The total spin of the ground state of a Heisenberg magnet on an open chain of nine sites

Site i has spin sᵢ and spin vector Sᵢ (ħ = 1). How large can the total spin of a ground state be, and how much does a larger spin cost?
  (a) H = S₁·S₂ + S₂·S₃ + 2S₃·S₄ + S₄·S₅ + S₅·S₆ + 2S₆·S₇ + S₇·S₈ + 2S₈·S₉, with all spins 1/2
  (b) H = S₁·S₂ + S₂·S₃ + S₃·S₄ + S₄·S₅ + S₅·S₆ + S₆·S₇ + S₇·S₈ + S₈·S₉, with all spins 1/2

Bounds are rounded outwards (lower ones down, upper ones up). Percentages come from the rounded numbers as printed.

(a) First take −a + 3b + c, where a = (1,2)(3,4)(5,6)(8,9), b = (1,2)(3,4)(6,7)(8,9), c = (2,3)(4,5)(6,7)(8,9) are products of singlets (↑↓ − ↓↑)/√2, with the free spin up. Between two of them, Sᵢ·Sⱼ is −3/4 or 3/4 times the overlap if their bonds link i to j in an odd or even number of steps, and otherwise 0. So
  ⟨a|H|a⟩ = (3/4)(−1 − 2 − 1 − 2) = −9/2
  ⟨a|b⟩ = −1/2, ⟨a|H|b⟩ = (−3/8)(−1 − 2 − 1 − 2 − 2) = 3
  ⟨a|c⟩ = −1/8, ⟨a|H|c⟩ = (−3/32)(−1 − 1 − 2 − 1 − 1 − 2 − 2) = 15/16
  ⟨b|H|b⟩ = (3/4)(−1 − 2 − 2 − 2) = −21/4
  ⟨b|c⟩ = 1/4, ⟨b|H|c⟩ = (3/16)(−1 − 1 − 2 − 1 − 2 − 2) = −27/16
  ⟨c|H|c⟩ = (3/4)(−1 − 1 − 2 − 2) = −9/2
and ⟨H⟩ = [−9/2 − 6·3 − 2·(15/16) + 9·(−21/4) + 6·(−27/16) − 9/2]/[1 − 6·(−1/2) − 2·(−1/8) + 9 + 6·(1/4) + 1] = −115/21 ≤ −5.4761.

If the spins of two groups of sites add up to p ≥ q, the scalar product of their spin vectors is at least −q(p + 1). Two groups of sites whose spins add up to p and q have, at total spin S, a scalar product of at least [S(S+1) − p(p+1) − q(q+1)]/2. When a block's field μ equals one of its allowed values of S, S(S+1)/2 − μS is least there. A multiplet of spin 3/2 or more has a member with Σᵢ Sᵢᶻ ≥ 3/2. On it, write H as the sum of the left sides in
  S₁·S₂ − (S₁ + S₂)ᶻ ≥ (2 − 2·(3/4))/2 − 1 = −3/4
  S₆·S₇ − (S₆ + S₇)ᶻ ≥ −3/4
  S₈·S₉ − (S₈ + S₉)ᶻ ≥ −3/4
  S₃·(S₂ + S₄) ≥ −(1/2)·2 = −1
  (1/3)S₄·(S₃ + S₅) ≥ −(1/3)·(1/2)·2 = −1/3
  (2/3)[S₄·(S₃ + S₅) − (3/2)(S₃ + S₄ + S₅)ᶻ] ≥ (2/3)[(15/4 − 3/4 − 2)/2 − 9/4] = −7/6
  S₆·(S₅ + S₇) ≥ −1
  S₈·(S₇ + S₉) ≥ −1
  Σᵢ Sᵢᶻ ≥ 3/2
The shared terms add up: −1 + 1 = 0 for S₁ᶻ, S₂ᶻ, S₆ᶻ, S₇ᶻ, S₈ᶻ, S₉ᶻ; 1 + 1 = 2 for S₆·S₇, S₈·S₉; 1 + 1/3 + 2/3 = 2 for S₃·S₄; 1/3 + 2/3 = 1 for S₄·S₅; −(2/3)·(3/2) + 1 = 0 for S₄ᶻ, S₃ᶻ, S₅ᶻ. So its energy is at least −21/4 = −5.25.

Every ground state therefore has spin 1/2, and reaching spin 3/2 costs at least −21/4 + 115/21 = 19/84 ≥ 0.2261. Numerically (uncertified) the two energies are −5.622 and −4.571, so that is 22% of the true cost.

(b) First take a + b + c − d, where a = (1,2)(3,4)(5,6)(7,8), b = (1,2)(3,4)(6,7)(8,9), c = (2,3)(4,5)(6,7)(8,9), d = (1,2)(3,4)(5,6)(8,9). So
  ⟨a|H|a⟩ = (3/4)(−1 − 1 − 1 − 1) = −3
  ⟨a|b⟩ = 1/4, ⟨a|H|b⟩ = (3/16)(−1 − 1 − 1 − 1 − 1 − 1) = −9/8
  ⟨a|c⟩ = 1/16, ⟨a|H|c⟩ = (3/64)(−1 − 1 − 1 − 1 − 1 − 1 − 1 − 1) = −3/8
  ⟨a|d⟩ = −1/2, ⟨a|H|d⟩ = (−3/8)(−1 − 1 − 1 − 1 − 1) = 15/8
  ⟨b|H|b⟩ = (3/4)(−1 − 1 − 1 − 1) = −3
  ⟨b|c⟩ = 1/4, ⟨b|H|c⟩ = (3/16)(−1 − 1 − 1 − 1 − 1 − 1) = −9/8
  ⟨b|d⟩ = −1/2, ⟨b|H|d⟩ = (−3/8)(−1 − 1 − 1 − 1 − 1) = 15/8
  ⟨c|H|c⟩ = (3/4)(−1 − 1 − 1 − 1) = −3
  ⟨c|d⟩ = −1/8, ⟨c|H|d⟩ = (−3/32)(−1 − 1 − 1 − 1 − 1 − 1 − 1) = 21/32
  ⟨d|H|d⟩ = (3/4)(−1 − 1 − 1 − 1) = −3
and ⟨H⟩ = [−3 + 2·(−9/8) + 2·(−3/8) − 2·(15/8) − 3 + 2·(−9/8) − 2·(15/8) − 3 − 2·(21/32) − 3]/[1 + 2·(1/4) + 2·(1/16) − 2·(−1/2) + 1 + 2·(1/4) − 2·(−1/2) + 1 − 2·(−1/8) + 1] = −417/118 ≤ −3.5338.

A multiplet of spin 5/2 or more has a member with Σᵢ Sᵢᶻ ≥ 5/2. On it, write H as the sum of the left sides in
  −S₁ᶻ ≥ −1/2
  −S₉ᶻ ≥ −1/2
  S₁·S₂ − (S₁ + S₂)ᶻ ≥ −3/4
  S₂·S₃ − (S₂ + S₃)ᶻ ≥ −3/4
  S₃·S₄ − (S₃ + S₄)ᶻ ≥ −3/4
  S₄·S₅ − (S₄ + S₅)ᶻ ≥ −3/4
  S₅·S₆ − (S₅ + S₆)ᶻ ≥ −3/4
  S₆·S₇ − (S₆ + S₇)ᶻ ≥ −3/4
  S₇·S₈ − (S₇ + S₈)ᶻ ≥ −3/4
  S₈·S₉ − (S₈ + S₉)ᶻ ≥ −3/4
  2Σᵢ Sᵢᶻ ≥ 5
Here −1 − 1 + 2 = 0 for S₁ᶻ, S₉ᶻ, S₂ᶻ, S₃ᶻ, S₄ᶻ, S₅ᶻ, S₆ᶻ, S₇ᶻ, S₈ᶻ. So its energy is at least −2.

Every ground state therefore has spin at most 3/2, and reaching spin 5/2 costs at least −2 + 417/118 = 181/118 ≥ 1.5338. Numerically the two energies are −3.736 and −1.671, so that is 74% of the true cost.